Sturmian bounds for H₆⁵⁺ as a piece of the body-centred cubic lattice

Nuclei 1–6, each of charge 1, are fixed at (0,0,0), (0,0,2), (1,1,1), (1,3,3), (2,2,2) and (3,3,3), in units of 2/√3. An electron in ℝ³, at distances r₁, …, r₆ from them, has H = −½Δ − 1/r₁ − … − 1/r₆ in atomic units. We enclose its ground energy E.

Bounds are rounded outwards (lower ones down, upper ones up), and the ratios Mv/v up for E's lower bound and down for its upper one. Gaps and percentages of −E come from the printed bounds.

The point group C₂ makes the sites within {1,6}, {2,4} and {3,5} equivalent. The table gives the distances Rᵢⱼ, the potential of the other charges Zⱼ, and ⟨H⟩ (rounded up) in each nucleus's own 1s orbital. Distances, overlaps and matrices are shown rounded, but used unrounded.
site | to 1 | to 2 | to 3 | to 4 | to 5 | to 6 | Σ Zⱼ/Rᵢⱼ | 1s energy
1 | 0 | 2.31 | 2 | 5.03 | 4 | 6 | 1.55 | −2.00
2 | 2.31 | 0 | 2 | 3.83 | 3.27 | 5.03 | 1.70 | −2.15
3 | 2 | 2 | 0 | 3.27 | 2 | 4 | 2.06 | −2.47
Site 3 gives E ≤ −2.47, and merging all 6 units of charge gives E ≥ −18.

In the inner product of −½Δ + k²/2, k/rᵢ = Σₙ Pᵢₙ/n, where Pᵢₙ projects on the n² Sturmians of shell n about site i (hydrogen orbitals, all with exponent k). So H ≥ −k²/2 exactly when K = Σ ZᵢPᵢₙ/n is at most k (Birman–Schwinger). Past shell N, replacing 1/n by 1/(N+1) raises K and gives a lower bound on E, while replacing it by 0 gives an upper bound. As Σₙ Pᵢₙ = 1, either leaves a finite matrix.

For N = 1, K ≤ 3 + ½Σ ZᵢPᵢ₁, and that sum's nonzero eigenvalues are those of Mᵢⱼ = S(Rᵢⱼ)Zⱼ, with the overlap S(R) = (1+kR)e^(−kR). For a positive v, the top one lies between the least and greatest (Mv)ᵢ/vᵢ (Collatz–Wielandt). At k = 3.55, S(2) = 0.0067, S(2.31) = 0.0025 and the rest are under 0.0005. With v = 1 the greatest ratio is 1.021. So K ≤ 3 + 1.021/2 ≤ 3.55, and E ≥ −6.30125.
For the upper bound, K ≥ Σ ZᵢPᵢ₁. At k = 1.48, S(2) = 0.205, S(2.31) = 0.145, S(3.27) = 0.046, S(3.83) = 0.023, S(4) = 0.019, S(5.03) = 0.0049 and S(6) = 0.0014. Here are M, with its columns summed over equivalent sites, and a v:
M | 1,6 | 2,4 | 3,5 | v | Mv/v
1 | 1.001 | 0.150 | 0.224 | 2 | 1.486
2 | 0.150 | 1.023 | 0.252 | 2 | 1.550
3 | 0.224 | 0.252 | 1.205 | 3 | 1.522
So K reaches 1.486 ≥ 1.48, and E ≤ −1.0952.

More shells, with k tuned, give these bounds in interval arithmetic. Only functions invariant under C₂ are needed, as the ground state is positive.
N | functions | tail 6/(N+1) | lower | upper | gap/(−E) | time
1 | 3 | 3 | −6.16 | −1.12 | 189% | 20 ms
2 | 15 | 2 | −3.71 | −1.61 | 79% | 20 ms
3 | 42 | 3/2 | −3.00 | −2.05 | 36% | 20 ms
4 | 90 | 6/5 | −2.80 | −2.35 | 17% | 30 ms
6 | 273 | 6/7 | −2.699 | −2.605 | 3.5% | 70 ms
8 | 612 | 2/3 | −2.684 | −2.656 | 1.0% | 0.3 s
12 | 1950 | 6/13 | −2.6774 | −2.6695 | 0.30% | 4.3 s
From N = 8 to 12 the gap falls like N^−3.1. The upper bound passes site 3's −2.47 by N = 6. An uncertified Ritz calculation in 294 Gaussians gives −2.6745.

A cut only misprices the weight beyond it. Here, uncertified, are the N = 12 trial state's weights ⟨Pᵢₙ⟩ in percent, the Gaussians' ⟨1/rᵢ⟩ = −∂E/∂Zᵢ, and the same derivative of the N = 2 lower bound.
site | n=1 | 2 | 3 | 4 | 5 | 6 | n>6 | ⟨1/rᵢ⟩ | at N=2
1 | 2.6 | 8.2 | 18.9 | 23.6 | 17.5 | 11.9 | 17.3 | 0.377 | 0.977
2 | 6.1 | 14.1 | 25.0 | 25.0 | 15.3 | 7.9 | 6.6 | 0.467 | 1.01
3 | 30.9 | 27.9 | 20.5 | 12.7 | 5.3 | 1.0 | 1.7 | 0.802 | 1.35
So ⟨−½Δ⟩ ≈ −2.674 + 2×0.377 + 2×0.467 + 2×0.802 ≈ 0.62. Cutting only some sites from 8 shells to 2 drops the lower bound from −2.684 to −3.023 for {1,6} (13% of −E), −2.937 for {2,4} (9.5%) and −2.781 for {3,5} (3.6%).

Taking one nucleus away, with the others fixed, releases its repulsion less the rise in E:
removed | N | new E | repulsion lost | net energy released
1 | 8 | [−2.376, −2.358] | [1.5483, 1.5484] | [1.228, 1.255]
2 | 10 | [−2.310, −2.297] | [1.6989, 1.6990] | [1.318, 1.340]
3 | 8 | [−2.165, −2.134] | [2.0561, 2.0562] | [1.512, 1.552]
Losing nucleus 3 provably releases most among these.